Entropy of a five-state model with exclusions up to second neighbours on the square lattice

Each site of the infinite square lattice is in one of the states a, b, c, d, e. Horizontal, vertical and diagonal neighbours may not form the pairs ad, ae, bb, cc, dd or ee, in either order. All allowed configurations have weight 1. Bound κ = lim Z^(1/N), where Z sums these weights on a rectangle of N sites with free boundaries. The entropy per site is ln κ.

Bounds are rounded outwards (lower ones down, upper ones up), and the gaps between them come from the printed numbers.

Let λₙ and μₙ be the growth factors of Z per row on an open strip and on a cylinder, with rows of n sites. Building Z column by column instead uses a matrix S that is symmetric, because the weights are mirror symmetric. Rayleigh's principle for S, with half of a strip as trial vector, gives κ^(n−m) ≥ λₙ/λₘ for odd m < n, and tr Sⁿ gives κⁿ ≤ μₙ for even n (Calkin–Wilf).

Each growth factor is the top eigenvalue of a transfer matrix T. Rows equivalent under spatial symmetry, exchanging d with e or exchanging b with c form one class, as do those joined by a slash, which continue alike. Entry (i, j) sums the weights of all rows of class j that can follow one of class i. Rows that are forbidden, or that nothing can follow, are left out.

Strip of 1, on a, b, d: T = [1 2 0; 1 1 2; 0 2 1] has the characteristic factor x² − 2x − 5, so λ₁ = 1 + √6 ≈ 3.4495.
Strip of 2, on aa, ab, bc, bd, de: T = [1 4 2 0 0; 1 2 0 0 0; 1 0 0 0 2; 0 0 0 2 0; 0 0 2 0 0] has the characteristic factor x³ − x² − 10x − 4, so λ₂ ≈ 3.8595. Closing it changes nothing, so μ₂ = λ₂.
Strip of 3, on aaa, aab, aba/bab, abc, abd, bac, bcb, bcd, bdb/dbd, bdc, bde, dbe, ded: T = [1 4 4 4 0 2 2 0 0 0 0 0 0; 1 3 2 1 0 1 0 0 0 0 0 0 0; 1 2 2 0 0 0 0 0 0 0 0 0 0; 1 1 0 0 0 0 0 0 0 0 0 0 0; 0 0 0 0 1 0 0 0 0 0 0 0 0; 1 2 0 0 0 1 0 0 0 0 0 0 0; 1 0 0 0 0 0 0 0 0 0 0 0 2; 0 0 0 0 0 0 0 0 0 0 1 0 0; 0 0 0 0 0 0 0 0 2 0 0 0 0; 0 0 0 0 0 0 0 0 0 1 0 0 0; 0 0 0 0 0 0 0 1 0 0 0 0 0; 0 0 0 0 0 0 0 0 0 0 0 1 0; 0 0 0 0 0 0 2 0 0 0 0 0 0] has the characteristic factor x⁷ − 7x⁶ − 10x⁵ + 71x⁴ − 13x³ − 132x² + 88x − 8, so λ₃ ≈ 7.0803.
Cylinder of 3, on aaa, aab, abc: T = [1 6 6; 1 3 0; 1 0 0] has the characteristic factor x³ − 4x² − 9x + 18, so μ₃ ≈ 5.0746.
Cylinder of 4, on aaaa, aaab, aabc, abab, abac, abcb, abdb, abdc, bcbc, bcbd, bcde, bdbd, bdbe, bdcd, bdce, bded, dede: T = [1 8 8 4 4 8 0 0 2 0 0 0 0 0 0 0 0; 1 5 2 2 1 1 0 0 0 0 0 0 0 0 0 0 0; 1 2 1 0 0 0 0 0 0 0 0 0 0 0 0 0 0; 1 4 0 2 0 0 0 0 0 0 0 0 0 0 0 0 0; 1 2 0 0 1 0 0 0 0 0 0 0 0 0 0 0 0; 1 1 0 0 0 0 0 0 0 0 0 0 0 0 0 0 0; 0 0 0 0 0 0 1 0 0 0 0 0 0 0 0 0 0; 0 0 0 0 0 0 0 1 0 0 0 0 0 0 0 0 0; 1 0 0 0 0 0 0 0 0 0 0 0 0 0 0 0 2; 0 0 0 0 0 0 0 0 0 0 0 0 0 0 0 1 0; 0 0 0 0 0 0 0 0 0 0 1 0 0 0 0 0 0; 0 0 0 0 0 0 0 0 0 0 0 2 0 0 0 0 0; 0 0 0 0 0 0 0 0 0 0 0 0 1 0 0 0 0; 0 0 0 0 0 0 0 0 0 0 0 0 0 1 0 0 0; 0 0 0 0 0 0 0 0 0 0 0 0 0 0 1 0 0; 0 0 0 0 0 0 0 0 0 1 0 0 0 0 0 0 0; 0 0 0 0 0 0 0 0 2 0 0 0 0 0 0 0 0] has the characteristic factor x⁷ − 9x⁶ − 28x⁵ + 163x⁴ + 25x³ − 480x² + 240x + 40, so μ₄ ≈ 10.197.

Each eigenvalue lies between a Rayleigh quotient and the largest ratio (Tv)ᵢ/vᵢ of a positive vector (Collatz–Wielandt), and what follows uses those enclosures unrounded, or the exact values. The table takes the best m, and gives the least gap so far in ln κ over the entropy, Δ ≈ 0.571 per site. The time at n = 5 includes finding μ₅.
n | m | κ ≥ | κ ≤ | gap/Δ | time
2 | 1 | 1.1188 | 1.9646 | 99% | <0.01 s
3 | 1 | 1.4326 | – | 55% | <0.01 s
4 | 3 | 1.7251 | 1.7870 | 6.2% | 0.01 s
5 | 3 | 1.7567 | – | 3.0% | 0.05 s
6 | 5 | 1.7611 | 1.7723 | 1.1% | 0.5 s
7 | 5 | 1.7672 | – | 0.50% | 0.5 s
8 | 7 | 1.76799 | 1.77014 | 0.21% | 16 s

Parity matters here: λ₃/λ₂ = 1.835 exceeds κ and μ₃^(1/3) = 1.718 is below κ. The trial vector may also weight the states a, b, c, d, e along each side of the strip: (2, 1, 1, 0, 0) lifts √(λ₃/λ₁) from 1.4326 to 1.7676, and (2, 1, 1, 0, 0) lifts √(λ₅/λ₃) from 1.75672 to 1.76961.

Altogether 1.76961 ≤ κ ≤ 1.77014, so 0.57075 ≤ ln κ ≤ 0.57106. With activities exp(∓0.1) for state a, μ₈ gives κ ≤ 1.64546 and κ ≤ 1.90554. By convexity, with κ ≥ 1.76961, its share ρ of the sites obeys 0.727 ≤ ρ ≤ 0.741.